The order of the low levels of LiH₂³⁺ (isosceles triangle with apex angle 75°, R = 1.25 bohr)

Two electrons move in the continuum around fixed nuclei: Li and H(2) are each a distance R from H(1), at an angle of 75°, where R = 1.25. In atomic units Ĥ = h₁ + h₂ + 1/r₁₂, with h = −∇²/2 − 3/r_Li − 1/r_H(1) − 1/r_H(2). Energies omit the nuclear repulsion, 1/1.25 + 3/1.25 + 3/1.522 ≈ 5.171. The point group is Cs, with Li at (0.50, 0, 0), H(1) at (−0.60, −0.61, 0) and H(2) at (−0.90, 0.61, 0). Levels are numbered 1¹A′, 2¹A′, … in each sector. How much of their order can be proved?

Bounds are rounded outwards (lower ones down, upper ones up). Gaps come from the printed numbers.

The states of h below −0.59 are counted by the eigenvalues above 1 of its Birman–Schwinger kernel. Expanding that in 1950 Sturmians, with a bound on the rest, shows that eigenvalue number 31 is at most 0.954, so there are only 30: 20×a′ + 10×a″. Gaussian orbitals |i⟩ approximate those, and 6×a′ + 3×a″ more allow for correlation. Bounds on their residuals prove h ≥ Σ eᵢ|i⟩⟨i| − 0.59(1 − P), where P projects on all 39. These are the main ones used below, with their radius about the centre of charge, their mean inverse distance from each kind of centre (which shows where they sit) and their e:

orbital | √⟨r²⟩ | ⟨1/r_Li⟩ | ⟨1/r_H(1)⟩ | ⟨1/r_H(2)⟩ | e
1a′ | 0.731 | 2.97 | 0.84 | 0.68 | −5.993
2a′ | 1.21 | 0.97 | 1.28 | 1.15 | −3.186
3a′ | 1.42 | 0.84 | 0.91 | 0.86 | −2.530
1a″ | 1.49 | 0.86 | 0.69 | 0.62 | −2.307
4a′ | 2.0 | 0.84 | 0.51 | 0.45 | −2.001
5a′ | 2.0 | 0.65 | 0.61 | 0.77 | −1.560

Without repulsion a configuration has its bare energy, the sum of its e. A state with an electron outside P is only known to lie above −5.993 − 0.59 = −6.583, a ceiling on every bound from these orbitals. Bazley's projection restores part of the repulsion: by Cauchy–Schwarz, 1/r₁₂ is at least the operator that is (Q r₁₂ Q)⁻¹ on a set Q of configurations and 0 elsewhere, so that replacement lowers every level. Here Q holds all 1521 products, and the true Ĥ in the same space gives upper bounds (32 s). Each gap is relative to the level's distance below the one-electron ion at −5.986.

level | leading configuration (uncertified) | its bare energy | lower | upper | gap
1¹A′ | (1a′)² 96% | −5.993 − 5.993 = −11.986 | −10.420 | −10.271 | 3.5%
1³A′ | 1a′ 2a′ 98% | −5.993 − 3.186 = −9.179 | −8.463 | −8.443 | 0.81%
2¹A′ | 1a′ 2a′ 93% | −5.993 − 3.186 = −9.179 | −8.315 | −8.250 | 2.9%
2³A′ | 1a′ 3a′ 97% | −5.993 − 2.530 = −8.523 | −7.820 | −7.798 | 1.2%
3¹A′ | 1a′ 3a′ 93% | −5.993 − 2.530 = −8.523 | −7.754 | −7.717 | 2.1%
1³A″ | 1a′ 1a″ 96% | −5.993 − 2.307 = −8.300 | −7.595 | −7.575 | 1.3%
1¹A″ | 1a′ 1a″ 91% | −5.993 − 2.307 = −8.300 | −7.529 | −7.496 | 2.2%
3³A′ | 1a′ 4a′ 95% | −5.993 − 2.001 = −7.994 | −7.381 | −7.361 | 1.5%
4¹A′ | 1a′ 4a′ 87% | −5.993 − 2.001 = −7.994 | −7.316 | −7.275 | 3.2%
4³A′ | 1a′ 5a′ 64% | −5.993 − 1.560 = −7.553 | −7.043 | −7.016 | 2.6%

The same calculation puts every other level at −7.008 or above, so exactly 5·1 + 5·3 = 20 states lie lower, counting each level's spin and spatial degeneracy. The proved order is 1¹A′ < 1³A′ < 2¹A′ < 2³A′ < 3¹A′ < 1³A″ < 1¹A″ < 3³A′ < 4¹A′ < 4³A′.

Separate Temple–Lehmann bounds with correlated Gaussians narrow 1¹A′ to [−10.2833742, −10.2833542], 1³A′ to [−8.446115, −8.445845] and 1³A″ to [−7.578440, −7.577739].

Where one configuration makes up at least half of both a triplet and a singlet of the same symmetry, the best of these enclosures test Hund's rule. The means are those of the pure configuration in each spin:

configuration | levels | ⟨r₁₂⟩ | ⟨1/r₁₂⟩ | singlet − triplet | lower level
1a′ 2a′ | 1³A′, 2¹A′ | 1.52, 1.39 | 0.754, 0.975 | [0.130845, 0.196115] | triplet
1a′ 3a′ | 2³A′, 3¹A′ | 1.56, 1.45 | 0.754, 0.884 | [0.044, 0.103] | triplet
1a′ 1a″ | 1³A″, 1¹A″ | 1.55, 1.44 | 0.766, 0.906 | [0.048739, 0.082440] | triplet
1a′ 4a′ | 3³A′, 4¹A′ | 1.78, 1.73 | 0.666, 0.809 | [0.045, 0.106] | triplet